Ground-state energy of soft matter in 8 dimensions with the flat-topped repulsion exp(−(r/1.3)³)

Identical classical particles lie in 8 dimensions at mean density 1, with the pair energy v(r) = exp(−(r/1.3)³). They may coincide. Bound e₀, the infimum of the energy per particle e over all periodic configurations, with any cell and any number of particles in it.

Bounds are rounded outwards (lower ones down, upper ones up). Unless stated otherwise, gaps come from the printed bounds.

Poisson summation gives, for any smooth and rapidly falling radial h,
e = [ĥ(0) − h(0)]/2 + ½ Σ n (v − h)(r) + ½ Σ m ĥ(k),
where n is the mean number of partners at distance r, m ≥ 0 is the Bragg intensity at |k| > 0 (1 for each reciprocal vector of a lattice), and transforms use exp(−2πik·x). The first term is Cohn and Kumar's bound if h ≤ v and ĥ ≥ 0. Numerically v̂(0) = 132.84, and v̂ dips to −0.18 at k = 0.87, so h = v isn't allowed. The E₈ crystal has its first Bragg shell at 1.414, and putting that at the dip would take (1.414/0.87)⁸ = 49 particles per site.

The best trial crystal from a wider scan, and four of its rivals, with each pair on a site costing v(0) = 1. Both v and e use the unrounded r, and e covers all shells, with the tail bounded.
crystal | per site | first three r (n) on other sites | v(r) | e, at most
E₈ | 50 | 2.306 (12000), 3.261 (108000), 3.994 (3.36×10⁵) | 0.00376, 1.39×10⁻⁷, <10⁻¹² | 47.08639
E₈ | 49 | 2.3 (11760), 3.253 (105840), 3.984 (3.29×10⁵) | 0.00393, 1.56×10⁻⁷, <10⁻¹² | 47.08781
E₈ | 51 | 2.312 (12240), 3.269 (110160), 4.004 (3.43×10⁵) | 0.00361, 1.23×10⁻⁷, <10⁻¹² | 47.0987
E₈ | 48 | 2.294 (11520), 3.245 (103680), 3.974 (3.23×10⁵) | 0.00410, 1.77×10⁻⁷, <10⁻¹² | 47.1034
E₈ | 52 | 2.317 (12480), 3.277 (112320), 4.014 (3.49×10⁵) | 0.00346, 1.10×10⁻⁷, <10⁻¹² | 47.1242

A certificate of degree 3. With x = 0.4πr² and y = πk²/0.4, the transform takes x, x², x³ times e⁻ˣ to 4 − y, 20 − 10y + y², 120 − 90y + 18y² − y³ times 0.4^(−4) e⁻ʸ. So
h = (0.9964 + 0.06549x + 0.1556x² − 0.01869x³) e⁻ˣ has
ĥ = 0.4^(−4) (2.12756 + 0.06061y − 0.18082y² + 0.01869y³) e⁻ʸ.
Interval arithmetic proves h ≤ v and ĥ ≥ 0. It's nearly tight at r = 0 (v = 1.000, h = 0.9964), r = 2.45 (v = 0.001239, h = 0.001230) and k = 0.89 (ĥ = 0.00050). With ĥ(0) = 83.108 it gives e₀ ≥ 41.0.

Higher degrees, verified in the same way, with the best of five widths. Gaps are relative to the correlation energy, 19.33, by which the upper bound undercuts the 66.42 of uncorrelated particles. The shells (uncertified) are the first with a weight over 0.001 in the relaxed optimum, the cheapest n, m ≥ 0 that obey Poisson's formula to that degree. No configuration need have them.
degree | x/πr² | r (n) | k (m) | lower bound | gap | seconds (for that width)
3 | 0.4 | 0 (54.5), 2.448 (2.28×10⁴) | 0.895 (394) | 41.32 | 30% | 0.06
7 | 0.4 | 0 (50.7), 2.336 (1.38×10⁴), 3.425 (206896) | 0.872 (266), 1.273 (3746) | 46.00 | 5.6% | 0.08
15 | 0.4 | 0 (48.8), 2.307 (1.20×10⁴), 3.271 (113619) | 0.868 (242), 1.231 (2276) | 47.0061 | 0.42% | 0.1
27 | 0.4 | 0 (48.6), 2.304 (11916), 3.259 (107435) | 0.868 (240), 1.228 (2164) | 47.08070 | 0.029% | 0.3
41 | 0.6 | 0 (48.6), 2.304 (1.19×10⁴), 3.258 (107152) | 0.868 (240), 1.228 (2160) | 47.08487 | 0.0079% | 0.7
So 47.08487 ≤ e₀ ≤ 47.08639.

The gap, from unrounded values, shell by shell in the best trial state:
shell | n or m | share of gap
r = 0 | 49 | 3.6%
r = 2.306 | 12000 | 28.9%
r = 3.261 | 108000 | 7.7%
k = 0.867 | 240 | 25.3%
k = 1.226 | 2160 | 7.6%
k = 1.502 | 6720 | 1.6%
Farther shells supply 25.3%.

The last h also proves e₀ ≥ 47.58487ρ − 0.5 at every density ρ. If no two particles are closer than r₀, h ≤ v is only needed beyond it, and degree 41 gives e ≥ 47.1304 for r₀ = 0.05. So no configuration that keeps all particles 0.05 apart can reach e₀.